Which types of cubic operator raise the lower bound

Example 1: CoH₄⁻ (singlet), in 6-31G

CoH₄⁻, tetrahedral at the metal. Its nuclei are fixed at these points, in Å:
Co 0 0 0
H2 0.895 0.895 −0.895
H3 −0.895 −0.895 −0.895
H4 0.895 −0.895 0.895
H5 −0.895 0.895 0.895
We keep 14 electrons in 26 localized RHF/6-31G orbitals, and freeze 18 core electrons. Filled in Hartree–Fock: 1 = dz²(Co), 2 = dx²−y²(Co), 3 = dxy(Co), 4 = σ(Co–H2), 5 = σ(Co–H3), 6 = σ(Co–H4), 7 = σ(Co–H5). Empty: 8 = dyz(Co), 9 = dxz(Co), 10 = s(Co). Outer (empty, and beyond the valence shells): 11–22 = s, px, py, pz, px′, py′, pz′, dxy, dyz, dz², dxz, dx²−y² on Co; 23 = s on H2; 24 = s on H3; 25 = s on H4; 26 = s on H5.

H is the Hamiltonian in these orbitals, defined by its integrals rounded to doubles, and E₀ is its lowest singlet energy, in this finite basis and not the continuum. Energies are in millihartree, measured from the Hartree–Fock energy, rounded to −1383.18817 hartree. Hartree–Fock means the solution that our iterations reach, which need not be the lowest. Bounds are proved, rounding errors included, and other numbers are only computed. The bounds are rounded outwards, and the windows between them come from the printed numbers, as do percentages. A solve can stop short of its optimum, usually by under 0.1 millihartree, so two solves of the same program can differ slightly.

A lower bound L comes from a semidefinite program that writes H − L as a sum of squares, plus terms that vanish at this electron number and spin. The P, Q and G conditions supply the squares O†O in which O is a sum of terms a_p a_q (P), of terms a†_p a†_q (Q), or of terms a†_p a_q and a constant (G). The T2′ condition supplies (C + u)†(C + u) + (C + v)(C + v)†, whose three-body parts cancel. Here C is a sum of cubic terms a†_p a_q a_r, and u and v are sums of single annihilators. We use the doublet part of T2′, in which C has spin ½ and is a sum of terms E_pq a_r, where E_pq = a†_p↑ a_q↑ + a†_p↓ a_q↓. The dual program minimizes the energy over one- and two-electron density matrices that give the vanishing terms a zero mean and no allowed square a negative one. No real state need have these relaxed density matrices. A square's mean is a quadratic form in its coefficients, so each condition says that this form's matrix has no negative eigenvalue. To write it, we normal-order the terms with respect to Hartree–Fock, and count distinct products of spin-orbital operators as orthonormal.

An upper bound comes from a trial state, for which we try two or more choices of orbitals and starting point, suggested by a rough solve with T2′, and keep the most promising. Apart from the bound, we compute the state's second-order perturbation correction, from a random sample of its terms if there are too many to sum.

A selected-CI trial state of about 1 million determinants in natural orbitals gives E₀ ≤ −304.7, and second-order perturbation theory would lower its energy by 8.4. P, Q and G give E₀ ≥ −465.1, so the window between the bounds is 160.4 wide.

The whole T2′ matrix has rows for 26³ = 17576 index triples pqr. It gives E₀ ≥ −333.7, a window of 29.0. We now build it up by type, with u and v ranging over all orbitals. We sort the orbitals into classes: f = 1–7 (filled); e = 8–10 (empty valence); o = 11–26 (outer). A pattern such as o†fo stands for the terms a†_p a_q a_r with p in o, one of q and r in f and the other in o. Each round tries adding each of several patterns, and keeps the one that gains most. We stop after 11 rounds, or sooner if we have 94% of the whole matrix's gain or fewer than three candidates.

Before trying a change, we find the lowest and the fifth-lowest eigenvalue of the enlarged T2′ matrix at the present relaxed density matrices, in thousandths. A negative eigenvalue is a violation, and any above −0.05 is shown as 0.

We consider the patterns with a class for every index. A round's candidates are those that hold under 45% of all triples and would add something, counting as one any that would add the same triples. If that makes 20 or more, we cut them down to those that would add at least 10% to our triples, or at least 2% of all triples. If there are more than twelve candidates, we make a quick estimate of the lowest eigenvalue with each, and try the seven with the lowest estimates, and four others at random.

Round 1. We try 11 of the 18 candidates.
pattern | new triples | lowest eigenvalue | fifth
f†ff | 343 | −23.8 | −7.8
f†fe | 294 | −1.8 | 0
f†fo | 1568 | −1.4 | 0
f†oo | 1792 | 0 | 0
e†ff | 147 | 0 | 0
e†ee | 27 | 0 | 0
e†eo | 288 | 0 | 0
o†ff | 784 | −2.2 | −0.6
o†fe | 672 | −1.1 | 0
o†fo | 3584 | −2.5 | −2.1
o†oo | 4096 | −1.7 | −1.1
Gains (here and below, from the unrounded bounds), largest first: f†ff 1.4, o†fo 1.0, o†ff 0.87, o†fe 0.13, o†oo 0.12, f†fe 0.00, f†fo 0.00, f†oo 0.00, e†ff 0.00, e†ee 0.00, e†eo 0.00.
We add f†ff, which makes 343 triples and gives E₀ ≥ −463.7, a window of 159.0.

Round 2, with f†ff. We try 11 of the 17 candidates.
pattern | new triples | lowest eigenvalue | fifth
f†fe | 294 | −26.1 | −14.4
f†fo | 1568 | −20.0 | −12.3
f†ee | 63 | −61.9 | −3.2
f†eo | 672 | −13.8 | −1.4
e†ff | 147 | −16.1 | −4.6
e†fe | 126 | −24.6 | −6.5
e†ee | 27 | −1.8 | −0.1
o†fe | 672 | −5.4 | −3.0
o†fo | 3584 | −15.3 | −8.6
o†ee | 144 | −1.9 | −0.6
o†eo | 1536 | −5.2 | −2.9
Gains, largest first: o†fo 5.6, f†fe 3.6, f†fo 3.5, e†fe 2.4, f†ee 1.8, f†eo 1.2, e†ff 1.2, o†fe 1.1, o†eo 1.0, o†ee 0.15, e†ee 0.13.
We add o†fo, which makes 3927 triples and gives E₀ ≥ −458.2, a window of 153.5.

Round 3, with f†ff and o†fo. We try 11 of the 16 candidates.
pattern | new triples | lowest eigenvalue | fifth
f†fe | 294 | −28.0 | −14.3
f†fo | 1568 | −12.9 | −9.2
f†ee | 63 | −73.6 | −4.8
f†eo | 672 | −14.4 | −4.0
e†ff | 147 | −17.8 | −5.3
e†fe | 126 | −30.1 | −10.8
e†fo | 672 | −8.8 | −4.5
e†ee | 27 | −1.8 | −0.4
o†ff | 784 | −9.2 | −5.9
o†ee | 144 | −1.5 | −0.8
o†eo | 1536 | −5.5 | −3.2
Gains, largest first: o†ff 11.2, f†fe 8.6, f†fo 5.9, e†ff 4.3, e†fe 4.3, o†eo 3.8, f†ee 3.7, e†fo 3.6, f†eo 3.3, o†ee 0.70, e†ee 0.43.
We add o†ff, which makes 4711 triples and gives E₀ ≥ −447.0, a window of 142.3.

Round 4, with f†ff, o†fo and o†ff. We try 11 of the 15 candidates.
pattern | new triples | lowest eigenvalue | fifth
f†fe | 294 | −27.8 | −15.3
f†fo | 1568 | −10.5 | −9.2
f†ee | 63 | −69.7 | −5.6
f†eo | 672 | −15.3 | −4.1
f†oo | 1792 | −4.5 | −0.9
e†ff | 147 | −20.3 | −5.9
e†fe | 126 | −29.4 | −12.3
e†fo | 672 | −7.6 | −5.4
e†oo | 768 | −3.0 | −0.5
o†fe | 672 | −7.8 | −4.7
o†eo | 1536 | −6.5 | −4.0
Gains, largest first: e†ff 11.7, f†fe 11.3, o†fe 11.2, f†fo 8.6, e†fe 5.8, e†fo 5.8, o†eo 5.1, f†ee 4.2, f†eo 4.2, f†oo 1.5, e†oo 1.2.
We add e†ff, which makes 4858 triples and gives E₀ ≥ −435.3, a window of 130.6.

Round 5, with f†ff, o†fo, o†ff and e†ff. We try 11 of the 14 candidates.
pattern | new triples | lowest eigenvalue | fifth
f†fe | 294 | −61.1 | −19.5
f†fo | 1568 | −12.3 | −6.5
f†ee | 63 | −59.5 | −4.6
f†eo | 672 | −9.4 | −3.1
e†fe | 126 | −31.7 | −15.8
e†fo | 672 | −8.1 | −5.5
e†ee | 27 | −24.7 | −1.0
e†eo | 288 | −5.3 | −2.7
o†fe | 672 | −8.0 | −5.7
o†ee | 144 | −3.7 | −1.2
o†oo | 4096 | −9.1 | −2.9
Gains, largest first: o†fe 16.6, f†fe 15.9, f†fo 10.5, e†fe 9.5, o†oo 8.2, e†fo 6.2, f†ee 4.4, f†eo 3.4, e†eo 3.0, o†ee 1.8, e†ee 1.4.
We add o†fe, which makes 5530 triples and gives E₀ ≥ −418.6, a window of 113.9.

Round 6, with f†ff, o†fo, o†ff, e†ff and o†fe. We try 11 of the 13 candidates.
pattern | new triples | lowest eigenvalue | fifth
f†fe | 294 | −50.1 | −17.2
f†fo | 1568 | −10.9 | −5.6
f†ee | 63 | −41.2 | −4.3
f†eo | 672 | −8.1 | −2.3
e†fe | 126 | −32.1 | −14.6
e†fo | 672 | −8.2 | −6.3
e†ee | 27 | −11.0 | −1.0
e†eo | 288 | −5.9 | −2.9
e†oo | 768 | −0.6 | −0.3
o†ee | 144 | −5.4 | −2.1
o†oo | 4096 | −8.5 | −3.0
Gains, largest first: f†fe 19.0, f†fo 11.6, e†fe 11.4, o†oo 7.9, e†fo 7.8, o†ee 5.5, f†ee 4.1, e†eo 3.4, f†eo 3.1, e†ee 1.3, e†oo 0.82.
We add f†fe, which makes 5824 triples and gives E₀ ≥ −399.7, a window of 95.0.

Round 7, with f†ff, o†fo, o†ff, e†ff, o†fe and f†fe.
pattern | new triples | lowest eigenvalue | fifth
f†fo | 1568 | −7.3 | −5.7
f†ee | 63 | −19.7 | −1.4
f†eo | 672 | −6.1 | −3.5
f†oo | 1792 | −2.9 | −0.5
e†fe | 126 | −20.5 | −12.4
e†fo | 672 | −7.4 | −3.4
e†ee | 27 | −61.8 | −2.5
e†eo | 288 | −6.9 | −3.0
e†oo | 768 | −0.4 | −0.2
o†ee | 144 | −7.4 | −2.3
o†eo | 1536 | −9.4 | −4.6
o†oo | 4096 | −8.1 | −3.2
Gains, largest first: e†fe 12.8, f†fo 11.0, o†eo 10.4, o†oo 8.4, e†fo 8.0, o†ee 7.3, e†ee 5.3, f†eo 4.0, f†ee 3.9, e†eo 3.9, f†oo 1.7, e†oo 0.74.
We add e†fe, which makes 5950 triples and gives E₀ ≥ −386.9, a window of 82.2.

Round 8, with f†ff, o†fo, o†ff, e†ff, o†fe, f†fe and e†fe.
pattern | new triples | lowest eigenvalue | fifth
f†fo | 1568 | −7.2 | −5.0
f†ee | 63 | −28.6 | −8.9
f†eo | 672 | −8.0 | −1.6
f†oo | 1792 | −4.0 | −0.5
e†fo | 672 | −4.3 | −3.2
e†ee | 27 | −54.4 | −1.1
e†eo | 288 | −1.9 | −1.5
e†oo | 768 | −0.4 | −0.2
o†ee | 144 | −9.4 | −2.3
o†eo | 1536 | −13.1 | −3.7
o†oo | 4096 | −9.0 | −3.5
Gains, largest first: o†eo 11.3, f†fo 10.6, o†oo 9.3, o†ee 8.4, e†ee 5.9, e†fo 5.7, f†ee 5.0, f†eo 4.3, e†eo 2.4, f†oo 1.9, e†oo 0.76.
We add o†eo, which makes 7486 triples and gives E₀ ≥ −375.6, a window of 70.9.

Round 9, with f†ff, o†fo, o†ff, e†ff, o†fe, f†fe, e†fe and o†eo.
pattern | new triples | lowest eigenvalue | fifth
f†fo | 1568 | −5.9 | −4.4
f†ee | 63 | −39.8 | −9.2
f†eo | 672 | −7.2 | −1.1
f†oo | 1792 | −3.2 | −0.4
e†fo | 672 | −3.8 | −3.0
e†ee | 27 | −84.5 | −0.5
e†eo | 288 | −2.1 | −0.9
e†oo | 768 | −0.4 | −0.1
o†ee | 144 | −5.8 | −1.8
o†oo | 4096 | −6.6 | −2.8
Gains, largest first: f†fo 9.5, f†ee 7.7, o†oo 7.2, o†ee 6.3, e†fo 5.5, f†eo 4.6, e†ee 3.4, f†oo 1.9, e†eo 1.9, e†oo 0.50.
We add f†fo, which makes 9054 triples and gives E₀ ≥ −366.1, a window of 61.4.

Round 10, with f†ff, o†fo, o†ff, e†ff, o†fe, f†fe, e†fe, o†eo and f†fo.
pattern | new triples | lowest eigenvalue | fifth
f†ee | 63 | −39.5 | −8.9
f†eo | 672 | −5.6 | −1.1
f†oo | 1792 | −2.6 | −0.4
e†fo | 672 | −3.5 | −2.2
e†ee | 27 | −90.2 | −0.7
e†eo | 288 | −2.2 | −0.7
e†oo | 768 | −0.3 | −0.1
o†ee | 144 | −5.7 | −1.5
o†oo | 4096 | −3.2 | −1.7
Gains, largest first: f†ee 7.9, o†ee 5.9, o†oo 5.1, e†fo 5.0, f†eo 4.1, e†ee 3.4, e†eo 2.1, f†oo 1.6, e†oo 0.49.
We add f†ee, which makes 9117 triples and gives E₀ ≥ −358.2, a window of 53.5.

Round 11, with f†ff, o†fo, o†ff, e†ff, o†fe, f†fe, e†fe, o†eo, f†fo and f†ee.
pattern | new triples | lowest eigenvalue | fifth
f†eo | 672 | −4.8 | −2.2
f†oo | 1792 | −2.8 | −0.3
e†fo | 672 | −2.5 | −2.1
e†ee | 27 | −25.1 | −0.7
e†eo | 288 | −1.0 | −0.5
e†oo | 768 | −0.3 | −0.1
o†ee | 144 | −3.3 | −2.0
o†oo | 4096 | −3.2 | −1.7
Gains, largest first: o†ee 6.1, o†oo 5.2, e†fo 4.8, f†eo 4.6, e†ee 3.0, e†eo 1.9, f†oo 1.7, e†oo 0.54.
We add o†ee, which makes 9261 triples and gives E₀ ≥ −352.1, a window of 47.4.

So 53% of the triples gain 113.0 of the possible 131.4, or 86%.

Example 2: cis-diazene with its N2–N3 bond stretched to 1.80 Å, in 6-31G

The definitions and methods carry over from above, with every symbol now referring to this example.

cis-diazene (H₂N₂, SMILES [H]/N=N\[H], with its heavy atoms numbered from the left), with its N2–N3 bond stretched from 1.20 to 1.80 Å. Its nuclei are fixed at these points, in Å:
H1 0 −1.407 −0.799
N2 0 −0.9 0.114
N3 0 0.9 0.114
H4 0 1.407 −0.799
We keep 12 electrons in 20 localized RHF/6-31G orbitals, and freeze 4 core electrons. Filled in Hartree–Fock: 1 = σ(H1–N2), 2 = sp(N2), 3 = σ(N2–N3), 4 = πx(N2–N3), 5 = sp(N3), 6 = σ(N3–H4). Empty: 7 = σ*(H1–N2), 8 = σ*(N2–N3), 9 = πx*(N2–N3), 10 = σ*(N3–H4). Outer (empty, and beyond the valence shells): 11 = s on H1; 12–15 = s, px, py, pz on N2; 16–19 = s, px, py, pz on N3; 20 = s on H4.

Energies are in millihartree, measured from the Hartree–Fock energy, rounded to −109.71485 hartree.

A selected-CI trial state of about 500,000 determinants in natural orbitals gives E₀ ≤ −353.6, and second-order perturbation theory would lower its energy by 0.86. P, Q and G give E₀ ≥ −425.1, so the window between the bounds is 71.5 wide.

The whole T2′ matrix has rows for 20³ = 8000 index triples pqr. It gives E₀ ≥ −358.8, a window of 5.2. We now build it up by type, with u and v ranging over all orbitals. We sort the orbitals into classes: n = 2, 5 (filled, on one atom); f = 1, 3, 4, 6 (other filled); e = 7–10 (empty valence); o = 11–20 (outer). A pattern such as o†no stands for the terms a†_p a_q a_r with p in o, one of q and r in n and the other in o, and ∗ is any orbital. Each round tries adding each of several patterns, and keeps the one that gains most per new triple.

We consider the patterns with at most one ∗. If there are more than twelve candidates, we make a quick estimate of the lowest eigenvalue with each, and try the seven with the lowest ratio of that to (new triples)^0.6, and four others at random.

Round 1. We try 11 of the 66 candidates.
pattern | new triples | lowest eigenvalue | fifth
n†fe | 64 | 0 | 0
n†fo | 160 | 0 | 0
f†fe | 128 | −9.6 | −0.5
f†f∗ | 576 | −13.5 | −3.8
f†e∗ | 576 | −13.2 | −7.2
e†nn | 16 | 0 | 0
e†fe | 128 | −13.3 | −1.2
e†f∗ | 576 | −14.6 | −3.6
e†e∗ | 576 | −20.9 | −3.4
∗†nf | 320 | −2.6 | 0
∗†fe | 640 | −17.4 | −6.1
Gains (here and below, from the unrounded bounds), largest first: f†e∗ 2.3, e†f∗ 1.5, ∗†fe 1.5, e†e∗ 1.2, f†f∗ 0.71, e†fe 0.36, f†fe 0.25, ∗†nf 0.04, n†fe 0.00, n†fo 0.00, e†nn 0.00.
We add f†e∗, which makes 576 triples and gives E₀ ≥ −422.8, a window of 69.2.

Round 2, with f†e∗. We try 11 of the 53 candidates.
pattern | new triples | lowest eigenvalue | fifth
n†n∗ | 152 | −8.2 | −5.1
n†fe | 64 | −5.5 | −3.1
n†f∗ | 288 | −10.6 | −5.5
n†e∗ | 288 | −14.6 | −7.9
f†nf | 64 | −4.2 | −0.8
e†f∗ | 576 | −10.8 | −6.1
e†eo | 320 | −5.0 | −0.6
e†o∗ | 1200 | −7.9 | −3.8
o†f∗ | 1440 | −6.1 | −3.2
∗†nn | 80 | −7.5 | −2.5
∗†ee | 256 | −9.9 | −3.7
Gains, largest first: n†e∗ 8.1, o†f∗ 6.8, n†n∗ 5.5, e†f∗ 4.5, e†o∗ 4.5, n†f∗ 4.3, ∗†nn 4.0, ∗†ee 3.9, e†eo 1.5, n†fe 0.99, f†nf 0.68.
We add ∗†nn, which makes 656 triples and gives E₀ ≥ −418.8, a window of 65.2.

Round 3, with f†e∗ and ∗†nn. We try 11 of the 45 candidates.
pattern | new triples | lowest eigenvalue | fifth
n†n∗ | 144 | −8.9 | −4.1
n†f∗ | 288 | −9.1 | −5.2
n†e∗ | 288 | −11.3 | −5.8
n†oo | 200 | −1.7 | −0.1
n†o∗ | 600 | −7.1 | −1.4
e†no | 160 | −2.1 | −0.8
e†fe | 128 | −5.4 | −1.7
e†fo | 320 | −2.8 | −1.6
∗†nf | 320 | −7.8 | −6.0
∗†fe | 512 | −10.4 | −4.4
∗†ee | 256 | −7.2 | −4.0
Gains, largest first: ∗†nf 7.3, n†e∗ 6.6, n†f∗ 5.0, ∗†fe 4.3, n†n∗ 3.7, ∗†ee 3.4, n†o∗ 2.9, e†fe 2.1, e†fo 1.5, e†no 0.80, n†oo 0.32.
We add n†n∗, which makes 800 triples and gives E₀ ≥ −415.1, a window of 61.5.

Round 4, with f†e∗, ∗†nn and n†n∗. We try 11 of the 43 candidates.
pattern | new triples | lowest eigenvalue | fifth
n†f∗ | 256 | −4.9 | −2.0
n†e∗ | 256 | −7.7 | −3.8
e†fe | 128 | −4.6 | −1.4
e†f∗ | 576 | −9.4 | −5.2
e†eo | 320 | −4.9 | −0.9
e†e∗ | 576 | −9.8 | −6.3
e†oo | 400 | −1.1 | −0.6
e†o∗ | 1200 | −7.3 | −4.1
o†ff | 160 | −2.1 | −0.6
∗†fe | 512 | −7.2 | −3.3
∗†ee | 256 | −6.5 | −2.8
Gains, largest first: e†f∗ 8.0, e†o∗ 7.3, e†e∗ 6.2, n†e∗ 5.3, ∗†fe 3.9, ∗†ee 3.7, n†f∗ 2.7, e†eo 2.6, e†fe 1.8, e†oo 1.2, o†ff 1.0.
We add n†e∗, which makes 1056 triples and gives E₀ ≥ −409.9, a window of 56.3.

Round 5, with f†e∗, ∗†nn, n†n∗ and n†e∗. We try 11 of the 41 candidates.
pattern | new triples | lowest eigenvalue | fifth
f†f∗ | 448 | −7.2 | −2.1
f†oo | 400 | −4.3 | −0.2
e†fe | 128 | −5.4 | −1.7
e†f∗ | 576 | −8.3 | −5.9
e†e∗ | 576 | −10.2 | −6.3
o†fe | 320 | −1.7 | −0.7
o†fo | 800 | −4.0 | −1.5
o†ee | 160 | −1.6 | −0.7
∗†ff | 320 | −5.5 | −3.8
∗†fe | 448 | −5.9 | −2.6
∗†ee | 224 | −5.6 | −2.5
Gains, largest first: e†f∗ 7.6, e†e∗ 6.9, o†fo 5.5, ∗†ff 4.9, f†oo 4.6, f†f∗ 3.3, ∗†fe 2.6, ∗†ee 2.3, e†fe 1.7, o†fe 0.91, o†ee 0.87.
We add ∗†ff, which makes 1376 triples and gives E₀ ≥ −405.0, a window of 51.4.

Round 6, with f†e∗, ∗†nn, n†n∗, n†e∗ and ∗†ff. We try 11 of the 37 candidates.
pattern | new triples | lowest eigenvalue | fifth
e†n∗ | 288 | −4.2 | −1.9
e†fo | 320 | −2.3 | −1.6
e†f∗ | 512 | −5.4 | −4.9
e†eo | 320 | −4.8 | −0.6
e†e∗ | 576 | −8.5 | −6.5
o†n∗ | 720 | −4.0 | −2.8
o†fe | 320 | −4.8 | −1.3
o†e∗ | 1440 | −7.0 | −3.6
∗†nf | 288 | −5.1 | −3.0
∗†fe | 448 | −6.3 | −4.0
∗†ee | 224 | −3.7 | −2.1
Gains, largest first: e†f∗ 9.3, ∗†nf 8.7, e†e∗ 8.5, o†e∗ 8.5, o†n∗ 8.3, ∗†fe 6.7, e†n∗ 4.3, e†eo 3.7, e†fo 2.7, o†fe 2.7, ∗†ee 2.5.
We add ∗†nf, which makes 1664 triples and gives E₀ ≥ −396.3, a window of 42.7.

Round 7, with f†e∗, ∗†nn, n†n∗, n†e∗, ∗†ff and ∗†nf. We try 11 of the 33 candidates.
pattern | new triples | lowest eigenvalue | fifth
f†oo | 400 | −2.6 | −0.3
e†f∗ | 448 | −5.5 | −3.3
e†eo | 320 | −4.9 | −0.7
e†e∗ | 576 | −8.3 | −6.2
o†ne | 160 | −2.3 | −1.0
o†fe | 320 | −6.2 | −1.6
o†o∗ | 3000 | −6.3 | −3.7
∗†ne | 224 | −2.8 | −1.7
∗†fe | 448 | −8.0 | −4.6
∗†fo | 1600 | −5.3 | −3.6
∗†ee | 224 | −4.1 | −1.7
Gains, largest first: o†o∗ 13.2, ∗†fe 10.7, ∗†fo 9.4, e†e∗ 9.1, e†f∗ 8.1, o†fe 4.9, ∗†ne 4.1, e†eo 3.5, f†oo 3.2, o†ne 3.1, ∗†ee 2.0.
We add ∗†fe, which makes 2112 triples and gives E₀ ≥ −385.6, a window of 32.0.

Round 8, with f†e∗, ∗†nn, n†n∗, n†e∗, ∗†ff, ∗†nf and ∗†fe. We try 11 of the 29 candidates.
pattern | new triples | lowest eigenvalue | fifth
n†fo | 160 | −0.2 | −0.1
n†oo | 200 | −2.3 | −0.5
e†e∗ | 448 | −5.6 | −1.9
e†o∗ | 1200 | −3.3 | −2.0
o†ne | 160 | −2.9 | −1.3
o†n∗ | 560 | −3.2 | −2.1
o†ee | 160 | −3.2 | −1.0
o†e∗ | 1120 | −5.0 | −2.8
∗†ne | 224 | −3.5 | −1.9
∗†fo | 1600 | −4.6 | −3.1
∗†ee | 224 | −5.5 | −1.4
Gains, largest first: o†e∗ 11.0, o†n∗ 9.3, ∗†fo 9.2, ∗†ne 6.5, e†o∗ 6.1, o†ne 5.0, e†e∗ 3.3, ∗†ee 2.7, o†ee 2.1, n†oo 1.6, n†fo 0.63.
We add o†ne, which makes 2272 triples and gives E₀ ≥ −380.6, a window of 27.0.

Round 9, with f†e∗, ∗†nn, n†n∗, n†e∗, ∗†ff, ∗†nf, ∗†fe and o†ne. We try 11 of the 26 candidates.
pattern | new triples | lowest eigenvalue | fifth
n†fo | 160 | −0.2 | −0.1
e†n∗ | 224 | −1.8 | −1.0
e†fo | 320 | −2.4 | −0.8
e†e∗ | 448 | −6.9 | −2.0
o†no | 400 | −3.3 | −1.7
o†fo | 800 | −3.3 | −2.4
o†ee | 160 | −4.5 | −1.1
o†e∗ | 960 | −4.7 | −2.3
o†o∗ | 3000 | −5.7 | −3.2
∗†ee | 224 | −6.6 | −2.3
∗†eo | 1120 | −3.2 | −1.7
Gains, largest first: o†o∗ 13.0, o†fo 6.2, o†e∗ 6.0, o†no 4.3, ∗†ee 4.0, ∗†eo 3.8, o†ee 3.2, e†e∗ 3.2, e†fo 2.8, e†n∗ 2.4, n†fo 0.53.
We add o†ee, which makes 2432 triples and gives E₀ ≥ −377.4, a window of 23.8.

Round 10, with f†e∗, ∗†nn, n†n∗, n†e∗, ∗†ff, ∗†nf, ∗†fe, o†ne and o†ee. We try 11 of the 23 candidates.
pattern | new triples | lowest eigenvalue | fifth
f†fo | 320 | −0.8 | −0.2
e†n∗ | 224 | −1.8 | −1.0
e†e∗ | 448 | −3.7 | −1.8
e†oo | 400 | −0.2 | 0
o†no | 400 | −3.2 | −1.6
o†fo | 800 | −3.8 | −2.4
o†eo | 800 | −3.1 | −1.3
o†o∗ | 3000 | −5.7 | −3.3
∗†no | 720 | −3.3 | −1.9
∗†fo | 1600 | −4.9 | −2.9
∗†eo | 1120 | −4.1 | −1.6
Gains, largest first: o†o∗ 11.6, ∗†fo 8.6, o†fo 6.2, ∗†no 5.6, ∗†eo 4.5, o†no 4.4, e†e∗ 3.4, o†eo 2.8, e†n∗ 2.5, f†fo 1.0, e†oo 0.43.
We add e†n∗, which makes 2656 triples and gives E₀ ≥ −374.9, a window of 21.3.

Round 11, with f†e∗, ∗†nn, n†n∗, n†e∗, ∗†ff, ∗†nf, ∗†fe, o†ne, o†ee and e†n∗. We try 11 of the 21 candidates.
pattern | new triples | lowest eigenvalue | fifth
n†fo | 160 | −0.3 | −0.1
n†oo | 200 | −1.3 | −0.5
e†e∗ | 384 | −3.7 | −0.9
o†no | 400 | −3.5 | −1.8
o†fo | 800 | −3.6 | −2.4
o†eo | 800 | −3.0 | −1.3
o†oo | 1000 | −0.6 | −0.3
o†o∗ | 3000 | −5.8 | −3.4
∗†no | 560 | −3.5 | −1.8
∗†fo | 1600 | −4.8 | −2.9
∗†eo | 1120 | −4.0 | −1.6
Gains, largest first: o†o∗ 11.5, ∗†fo 9.1, o†fo 6.5, ∗†no 5.2, o†no 4.8, ∗†eo 4.2, o†eo 2.8, e†e∗ 1.8, n†oo 1.3, o†oo 0.90, n†fo 0.57.
We add o†no, which makes 3056 triples and gives E₀ ≥ −370.1, a window of 16.5.

So 38% of the triples gain 55.0 of the possible 66.3, or 83%.